Two-dimensional LiB⁷⁺ at a bond length of 0.4: a lower bound from the local energy, built term by term

An electron moves in the xz plane around two fixed nuclei on the z axis: A, of charge 5, at z = −0.2, and B, of charge 3, at z = 0.2. The boron nucleus is A, not B. The electron's distances are a from A and b from B. E is the ground-state energy. In atomic units, without the constant Coulomb energy between A and B,
  H = −∇²/2 + V, with V = −5/a − 3/b.
A large variational calculation gives E ≈ −57.8870 (computed), and the continuum starts at 0. The task is to prove a lower bound without a basis set.

Use the elliptic coordinates λ = 5(a + b)/2 and μ = 5(a − b)/2, and let p = λ² − μ², so that λ ≥ 1, −1 ≤ μ ≤ 1 and V = 10μ/p − 40λ/p. The lowest state is unique and has no nodes, so it is a function of λ and μ. With Δ = ∇²,
  |∇λ|² = 25(λ² − 1)/p, |∇μ|² = 25(1 − μ²)/p, ∇λ·∇μ = 0, Δλ = 25λ/p, Δμ = −25μ/p.

The local energy of φ = exp(−S) is
  W = Hφ/φ = V + ΔS/2 − |∇S|²/2.
For any state ψ of this form, integration by parts gives ⟨ψ|H − W|ψ⟩ = ∫|∇ψ − ψ∇φ/φ|²/2 ≥ 0, so E ≥ inf W (Barta's inequality). Here S must be finite inside the region. It may have cusps, but no kink across a line, which would add a delta function to W. W is concave in the coefficients of S, so optimizing them is a convex problem with one constraint for each configuration, and only a few constraints are active. Adding a multiple of f to S changes W at the rate Δf/2 − ∇S·∇f. It can raise the best bound by at most its coefficient times the sum of these rates, weighted by the active constraints' Lagrange multipliers. Limits are for ε → 0⁺. Where W diverges, the constraint is that its leading coefficient is not negative, and the rates are those of that coefficient. The rates use the printed coefficients. Multipliers and optimized values are only computed. The multipliers add up to 1, apart from those where W diverges, and negligible ones are left out. “Proved” means that W ≥ the bound, with its denominators cleared, was verified rigorously for all configurations by Bernstein subdivision. Proved bounds are rounded down, and the gaps and their percentages come from the bounds and E as printed.

Start with S = αλ + βμ, for which
  W = −25α²(λ² − 1)/(2p) − 25β²(1 − μ²)/(2p) + 5(5α − 16)λ/(2p) + 5(4 − 5β)μ/(2p).
With β = 0.8 and α = 3.2, E ≥ −128 is proved, which leaves a gap of 70 to the computed E.
At the optimum, the active constraints are:
  (1) λ = 1.5, μ = 1 (on the axis, 0.10 from B): W = −25α²/2 + 15α − 10β − 40, multiplier 1
  (2) λ = 1, μ = ε − 1 (at A): εW → 25α/4 + 25β/4 − 25, multiplier 6
  (3) λ = 1 + ε, μ = 1 (at B): εW → 25α/4 − 25β/4 − 15, multiplier 4.4
Constraint (1) lies on μ = 1, where
  W = −25α²/2 + 5(4 − 5β)/(2(λ² − 1)) + 5(5α − 16)λ/(2(λ² − 1)).

Each new term comes from a scan of simple ones, with constants sized from the variational wave function. Every candidate in turn is added, with all the coefficients roughly optimized, and one is picked by how much of the gap it closes, with a penalty for a long Δf. The other candidates shown are sampled afterwards, favouring those that gain, but leaving out any that beat it or nearly tie. Pairs of the candidates shown are tried too, though some may be skipped. A pair is kept only if it looks clearly better than those tried that include the term picked and have no tiny coefficient. The search also tries dropping a term that it added earlier, or changing any constant in it. These tries are reported only when they are adopted.

Round 1. About 30 candidates are tried for a term γf, including these:
  f = μ², Δf = 50(1 − 2μ²)/p.
  f = μ²/(3 + λ), Δf = (50(1 − 2μ²)/(3 + λ) − 25λμ²/(3 + λ)² + 50μ²(λ² − 1)/(3 + λ)³)/p.
  f = λμ, Δf = 0.
  f = μ²/λ, Δf = 25(2/λ − 2μ²/λ³ − 3μ²/λ)/p.
  f = 1/(3 − μ), Δf = (50(1 − μ²)/(3 − μ)³ − 25μ/(3 − μ)²)/p.
  f = λ², Δf = 50(2λ² − 1)/p. It makes ε²W → −50γ² at λ = 1/ε + 1, μ = 0, so γ = 0.
  f = ln(λ), Δf = 25/(λ²p).
With all the coefficients optimized again:
  f | rates at (1), (2), (3) | weighted sum | best γ | bound
  μ² | −20, −13, −13 | −160 | −0.55 | −64
  μ²/(3 + λ) | −0.96, −3.5, −3.5 | −37 | −2.3 | −64
  λμ | −80, 0, 0 | −80 | no gain (meaning under about 1% of what is left to gain)
  μ²/λ | 23, −19, −19 | −170 | −0.68 | −70
  1/(3 − μ) | −2.5, 0.39, −1.6 | −7.2 | −12 | −60
  ln(λ) | −49, 6.3, 6.3 | 17 | no gain
Keep 1/(3 − μ), so that S = αλ + βμ + γ/(3 − μ).
With γ = −12.4, β = 2.74 and α = 2.07, E ≥ −59.84 is proved, which leaves a gap of 2.0.
At the optimum, the active constraints are:
  (1) λ = 1.128, μ = −0.88 (0.050 from A): multiplier 0.96
  (2) λ = 1.13, μ = 0.963 (0.033 from B): multiplier 0.04

Round 2. About 30 candidates are tried for a term δf, including these:
  f = μ/(0.5 + λ), Δf = (−25μ/(0.5 + λ) − 25λμ/(0.5 + λ)² + 50μ(λ² − 1)/(0.5 + λ)³)/p.
  f = λμ², Δf = 25λ(2 − 3μ²)/p.
  f = μ⁴, Δf = 100(3μ² − 4μ⁴)/p.
  f = λμ.
  f = μ².
With all the coefficients optimized again:
  f | rates at (1), (2) | weighted sum | best δ | bound
  μ/(0.5 + λ) | −2.5, −16 | −3.0 | −0.037 | −59.78
  λμ² | 12, −67 | 8.8 | 0.049 | −59.50
  μ⁴ | 52, −90 | 46 | 0.026 | −58.93
  λμ | 0.43, −38 | −1.1 | no gain
  μ² | 11, −59 | 8.2 | 0.26 | −58.60
Keep μ², so that S = αλ + βμ + γ/(3 − μ) + δμ².
With δ = 0.26, γ = −20.7, β = 3.779 and α = 2.04, E ≥ −58.62 is proved, which leaves a gap of 0.73.
At the optimum, the active constraints are:
  (1) λ = 1.13, μ = −0.71 (0.084 from A): multiplier 0.64
  (2) λ = 1.13, μ = −1 (on the axis, 0.026 from A): multiplier 0.29
  (3) λ = 1.128, μ = 0.84 (0.058 from B): multiplier 0.07
Constraint (2) lies on μ = −1, where
  W = −25α²/2 + 5(80β + 5γ − 160δ − 64)/(32(λ² − 1)) + 5(5α − 16)λ/(2(λ² − 1)).

Round 3. About 30 candidates are tried for a term ηf, including these:
  f = 1/λ², Δf = 50(2/λ² − 3/λ⁴)/p.
  f = λμ².
  f = ln(2 + λ + μ), Δf = 50/((2 + λ + μ)²(λ + μ)).
  f = λμ.
  f = ln(λ).
  f = μ⁴.
With all the coefficients optimized again:
  f | rates at (1), (2), (3) | weighted sum | best η | bound
  1/λ² | 16, 46, 22 | 25 | 0.012 | −58.35
  λμ² | 48.8, −102, −14.8 | 0.62 | no gain
  ln(2 + λ + μ) | −10, 18, −4.6 | −1.5 | −0.073 | −58.55
  λμ | −21.6, 51, −17.4 | −0.25 | no gain
  ln(λ) | −3.5, −9.8, −4.4 | −5.4 | −0.063 | −58.29
  μ⁴ | 75.9, −181, 17.9 | −2.7 | no gain
Keep ln(λ), so that S = αλ + βμ + γ/(3 − μ) + δμ² + η ln(λ).
With η = −0.06, δ = 0.26, γ = −20.7, β = 3.7731 and α = 2.101, E ≥ −58.31 is proved, which leaves a gap of 0.42.
At the optimum, the active constraints are:
  (1) λ = 1.32, μ = −1 (on the axis, 0.064 from A): multiplier 0.4591
  (2) λ = 1, μ = −0.71 (between A and B, 0.058 from A): multiplier 0.41
  (3) λ = 1.317, μ = 0.84 (0.095 from B): multiplier 0.13
  (4) λ = 1.3, μ = −0.7 (0.12 from A): multiplier 0.0009
  (5) λ = 1, μ = ε − 1 (at A): εW → 25α/4 + 25β/4 + 25γ/64 − 25δ/2 + 25η/4 − 25, multiplier 0.92
Constraint (2) lies on λ = 1, where
  W = 25δ + 5(5α + 5η − 16)/(2(1 − μ²)) + 5(4 − 5β)μ/(2(1 − μ²)) − 25δμ²/(1 − μ²) − 25γμ/(2(1 − μ²)(3 − μ)²) + 25γ/(3 − μ)³ − 25(β + 2δμ + γ/(3 − μ)²)²/2.

Round 4. About 25 candidates are tried for a term ζf, including these:
  f = ln(λ² + μ²), Δf = 100/(λ² + μ²)².
  f = 1/λ².
  f = 1/(1.5 − μ), Δf = (50(1 − μ²)/(1.5 − μ)³ − 25μ/(1.5 − μ)²)/p.
  f = μ⁴/λ², Δf = 150(2μ²/λ² − μ⁴/λ⁴ − 2μ⁴/λ²)/p.
With all the coefficients optimized again:
  f | rates at (1), (2), (3), (4), (5) | weighted sum | best ζ | bound
  ln(λ² + μ²) | −43, 67, −30, −12, 0 | 3.8 | no gain
  1/λ² | 50, −50, 36, 30, −13 | −4.8 | −0.0073 | −58.26
  1/(1.5 − μ) | 2.7, −3.7, 5.2, −1.7, 1 | 1.3 | 0.11 | −58.23
  μ⁴/λ² | 11, 110, 24, 36, −38 | 18 | no gain
Keep 1/(1.5 − μ), so that S = αλ + βμ + γ/(3 − μ) + δμ² + η ln(λ) + ζ/(1.5 − μ).
With ζ = 0.1, η = −0.06, δ = 0.25, γ = −20.1, β = 3.701 and α = 2.0994, E ≥ −58.25 is proved, which leaves a gap of 0.36.
At the optimum, the active constraints are:
  (1) λ = 1.32, μ = −1 (on the axis, 0.064 from A): multiplier 0.46
  (2) λ = 1, μ = −0.67 (between A and B, 0.066 from A): multiplier 0.41
  (3) λ = 1.3, μ = −0.7 (0.12 from A): multiplier 0.09
  (4) λ = 1.321, μ = 0.91 (0.082 from B): multiplier 0.04
  (5) λ = 1, μ = ε − 1 (at A): εW → 25α/4 + 25β/4 + 25γ/64 − 25δ/2 + ζ + 25η/4 − 25, multiplier 1.1

Round 5. About 25 candidates are tried for a term κf, including these:
  f = μ⁴.
  f = 1/λ².
  f = μ/(3 + λ), Δf = (−25μ/(3 + λ) − 25λμ/(3 + λ)² + 50μ(λ² − 1)/(3 + λ)³)/p.
  f = μ/(1 + λ), Δf = −75μ/((1 + λ)²(λ² − μ²)).
  f = μ²/λ.
With all the coefficients optimized again:
  f | rates at (1), (2), (3), (4), (5) | weighted sum | best κ | bound
  μ⁴ | −67.3, 106, 49.0, −11.9, −25 | −11 | −0.022 | −58.01
  1/λ² | 50, −45, 30, 41, −13 | −5.4 | −0.0072 | −58.20
  μ/(3 + λ) | 2.03, −7.09, −3.74, −1.31, 1.95 | −0.22 | no gain
  μ/(1 + λ) | −0.155, −12.3, −8.56, 0.459, 4.69 | −0.71 | no gain
  μ²/λ | 2.1, 58, 30, 6.0, −19 | 6.8 | no gain
Keep μ⁴, so that S = αλ + βμ + γ/(3 − μ) + δμ² + η ln(λ) + ζ/(1.5 − μ) + κμ⁴.
With κ = −0.022, ζ = 0.23, η = −0.064, δ = 0.45, γ = −25.83, β = 4.3565 and α = 2.0985, E ≥ −58.008 is proved, which leaves a gap of 0.12.
At the optimum, the active constraints are:
  (1) λ = 1.319, μ = −0.45 (0.17 from A): multiplier 0.39
  (2) λ = 1.3, μ = −0.94 (0.072 from A): multiplier 0.4
  (3) λ = 1, μ = −0.94 (between A and B, 0.012 from A): multiplier 0.14
  (4) λ = 1, μ = −0.45 (between A and B, 0.11 from A): multiplier 0.05
  (5) λ = 1.319, μ = 0.84 (0.096 from B): multiplier 0.02
  (6) λ = 1 + ε, μ = 1 (at B): εW → 25α/4 − 25β/4 − 25γ/16 − 25δ/2 − 25ζ + 25η/4 − 25κ − 15, multiplier 0.011

Round 6. About 25 candidates are tried for a term νf, including these:
  f = 1/λ².
  f = μ⁴/λ².
  f = ln(λ² + μ²).
With all the coefficients optimized again:
  f | rates at (1), (2), (3), (4), (5), (6) | weighted sum | best ν | bound
  1/λ² | 24.1, 44.0, −215, −31.3, 35.8, −12.5 | −4.1 | −0.0073 | −57.975
  μ⁴/λ² | 14, 31, −210, 43, 21, −38 | −9.4 | no gain
  ln(λ² + μ²) | −9.1, −32, 63, 69, −31, 0 | −4.7 | no gain
Keep 1/λ², so that S = αλ + βμ + γ/(3 − μ) + δμ² + η ln(λ) + ζ/(1.5 − μ) + κμ⁴ + ν/λ².
With ν = −0.007, κ = −0.022, ζ = 0.23, η = −0.098, δ = 0.45, γ = −25.83, β = 4.356 and α = 2.119, E ≥ −57.98 is proved, which leaves a gap of 0.093.

In all, S = 2.119λ + 4.356μ − 25.83/(3 − μ) + 0.45μ² − 0.098 ln(λ) + 0.23/(1.5 − μ) − 0.022μ⁴ − 0.007/λ²
gives E ≥ −57.98. The gap is 0.13% of the first one, and 0.16% of the binding energy. Optimized, all the terms give −57.975, and leaving out one that was added earlier would give:
  without 1/(3 − μ): −59.21
  without μ²: −58.56
  without ln(λ): −58.067
  without 1/(1.5 − μ): −58.25
  without μ⁴: −58.20